The best shape of cluster for the Hubbard model on the pyrochlore lattice at n = 5/8

Spin-½ electrons move on an infinite three-dimensional lattice with sites A, B, C and D in each cell. Each cell's bonds, with the far end's cell offset in brackets, are A–B, A–C, A–D, B–C, B–D, C–D, B–A(1,0,0), C–A(0,1,0), D–A(0,0,1), B–D(1,0,−1), B–C(1,−1,0), C–D(0,1,−1). Each site has six bonds.

  H = −Σ_bonds t T_ij + Σ_sites U d_i,

with T_ij = Σ_σ (c†_iσ c_jσ + h.c.), n_i = n_i↑ + n_i↓ and d_i = n_i↑ n_i↓. Here t = 1 and U = 2. There are n = 5/8 electrons per site, or 5/2 per cell, and e is the ground-state energy per site.

Which of these clusters of seven sites gives the highest lower bound on e? Sites are named by position, so B100 is site B of cell (1,0,0).
  (a) A001 B001 B010 D010 A011 C100 D100
  (b) A011 B011 C100 A101 C101 A110 D110
  (c) A001 B001 C001 B010 D010 C100 A110
  (d) A000 B000 C000 D000 A001 B001 D100
  (e) A000 B000 C000 D000 A001 B001 A100
  (f) A000 B000 C000 D000 A001 A010 A100
  (g) A001 B001 C001 D001 B010 D010 A011
  (h) A010 B010 C010 D010 A011 C100 A110
  (i) A011 B011 C011 D011 C101 D110 A111

Bounds are rounded outwards (lower ones down, upper ones up). Gaps come from the printed numbers.

Averaging a ground state over the lattice's symmetries keeps its energy and gives equivalent terms equal means. All sites are equivalent. So if a cluster operator h has the same total coefficient, for each type of term, as one cell of H − μ Σ n_i, then 4e − 2.5μ = ⟨h⟩, which is at least the lowest level λ of h over all sectors of particle number and Sᶻ. Each bound has its own best μ, and a cluster's means refer to a mixture of the lowest states of h with the right density. A cell has twelve bonds, so with the sites numbered as listed, equal weights are:
cluster | bonds | shape | weight of a bond | of a site
(a) | 12 27 34 36 45 67 | path | 2 | 4/7
(b) | 12 25 27 36 45 57 67 | triangle, four dangling sites | 12/7 | 4/7
(c) | 12 13 23 35 45 46 47 67 | two triangles | 3/2 | 4/7
(d) | 12 13 14 23 24 34 45 56 67 | four triangles, three dangling sites | 4/3 | 4/7
(e) | 12 13 14 23 24 27 34 45 56 | four triangles, three dangling sites | 4/3 | 4/7
(f) | 12 13 14 23 24 27 34 36 45 | four triangles, three dangling sites | 4/3 | 4/7
(g) | 12 13 14 23 24 34 36 37 56 67 | five triangles, one dangling site | 6/5 | 4/7
(h) | 12 13 14 23 24 26 27 34 45 67 | five triangles, one dangling site | 6/5 | 4/7
(i) | 12 13 14 23 24 25 26 27 34 56 57 67 | eight triangles | 1 | 4/7

Upper bounds come from trial states. Uncorrelated sites, filled at random so as to minimize just the on-site terms, have energy 0. A Hartree–Fock state with no appreciable local spins and about equal densities on all sites gives e ≤ −1.8619. Separate rods holding 17/24 of the bonds, in matrix-product states of bond dimension 50, give e ≤ −1.5534. A gap is the distance from a lower bound to −1.8619, relative to the energy 1.8619 gained over the uncorrelated sites.

Each bound is at its best μ. N lists the particle numbers in one optimal mixture, with uncertified probabilities.
cluster | equal weights | optimized weights | gap | N | seconds
(a) | −3.2161 | −3.0892 | 66% | 4 (0.625), 5 (0.375) | 0.6
(b) | −2.9646 | −2.7275 | 46% | 4 (0.625), 5 (0.375) | 0.9
(c) | −3.1431 | −2.9016 | 56% | 4 (0.74), 5 (0.15), 6 (0.11) | 0.6
(d) | −2.8800 | −2.4476 | 31% | 3 (0.069), 4 (0.634), 5 (0.167), 6 (0.115), 7 (0.014), others (0.001) | 3
(e) | −2.7432 | −2.4009 | 29% | 4 (0.66), 5 (0.31), 6 (0.03) | 2
(f) | −2.5041 | −2.3709 | 27% | 4 (0.79), 5 (0.04), 6 (0.17) | 0.7
(g) | −2.7600 | −2.2803 | 22% | 4 (0.625), 5 (0.375) | 4
(h) | −2.7022 | −2.2792 | 22% | 4 (0.63), 5 (0.36), 6 (0.01) | 2
(i) | −2.5540 | −2.1081 | 13% | 3 (0.017), 4 (0.650), 5 (0.302), 6 (0.007), 7 (0.008), others (0.016) | 1

Cluster (i) is best after optimization, while with equal weights (f) is best. Reweighting helps (g) most, by 0.4797.

The weights of (a), at μ = −2.59, round to
  h = −1.68(T_12 + T_45)/2 − 4.13(T_27 + T_34)/2 − 6.19(T_36 + T_67)/2 + 0.24(d_1 + d_5)/2 + 1.98(d_2 + d_4)/2 + 3.62(d_3 + d_7)/2 + 2.16 d_6 + 0.4(n_1 + n_5)/2 + 2.45(n_2 + n_4)/2 + 4.67(n_3 + n_7)/2 + 2.84 n_6.
With 0, 1, 2, … electrons the lowest levels are about 0.00, −2.49, −4.60, −5.30, −5.883, −5.880, −5.83, −5.01, −4.11, −1.78, 0.85, 5.64, 10.85, 19.46, 28.72. The proved minimum gives e ≥ [−5.8827 − 2.59 × 2.5]/4 ≥ −3.0895. A separate certificate, not shown, has less rounded coefficients, and its own minimum over all particle numbers gives −3.0892.

The weights of (h), at μ = −0.31, round to
  h = −4.14(T_12 + T_23)/2 − 0.41 T_13 − 0.9(T_14 + T_34)/2 − 2.26 T_24 − 4.44(T_26 + T_27)/2 − 0.2 T_45 + 0.35 T_67 + 1.01(d_1 + d_3)/2 + 6.25 d_2 + 0.81 d_4 − 0.07 d_5 − 1.01(n_1 + n_3)/2 + 1.74 n_2 − 0.33 n_4 + 0.14 n_5 + 0.7(n_6 + n_7)/2.
The levels are about 0.00, −4.48, −8.336, −8.344, −8.349, −8.349, −8.349, −8.345, −8.340, −8.21, −7.87, −7.42, −6.61, 0.21, 10.48. The proved minimum gives e ≥ [−8.3488 − 0.31 × 2.5]/4 ≥ −2.2810. A separate certificate with less rounded coefficients gives −2.2792.

For (i), at μ = −0.45, h is the sum over rows of the coefficient times the average of the operators.
operators | equal share | mean at equal shares (uncertified) | optimized coefficient, rounded
T_ij, total −12:
  T_12, T_23, T_24, T_25, T_26, T_27 | 1/2 | 0.75 | −12
  T_13, T_14, T_34, T_56, T_57, T_67 | 1/2 | 1.06 | 0
d_i, total 8:
  d_1, d_3, d_4, d_5, d_6, d_7 | 6/7 | 0.08 | 0
  d_2 | 1/7 | 0.09 | 8
n_i, total 1.8:
  n_1, n_3, n_4, n_5, n_6, n_7 | 6/7 | 0.63 | 0.01
  n_2 | 1/7 | 0.62 | 1.79
The levels are about 0.00, −4.08, −7.311, −7.310, −7.308, −7.306, −7.305, −7.303, −7.301, −7.300, −7.298, −7.296, −7.295, −0.22, 11.60. The proved minimum gives e ≥ [−7.3114 − 0.45 × 2.5]/4 = −2.1091. A separate certificate with less rounded coefficients gives −2.1081. Equal weights let ⟨T_13⟩ exceed ⟨T_12⟩ by 0.31, and the optimum brings both to about 0.75.

The gap 0.2462 of (i) splits among the terms of H by the difference of their uncertified means:
term | coefficient per site | mean in the bound | in the best trial state | part of the gap
T_ij | −3 | 0.7469 | 0.6858 | 0.183
d_i | 2 | 0.0663 | 0.0977 | 0.063

Two shapes can share H, each adding its own λ. Pairing (i) with (a), (b), (c), (d), (e), (f), (g) or (h) gains nothing at this precision.

Result: −2.1081 ≤ e ≤ −1.8619, a gap of 13%. The lower bound comes from the separate certificate for cluster (i).

With U set to zero, the optimized bounds become (a) −3.2685, (b) −2.9008, (c) −3.0799, (d) −2.6147, (e) −2.5685, (f) −2.5392, (g) −2.4450, (h) −2.4447 and (i) −2.2708, so the lead is unchanged.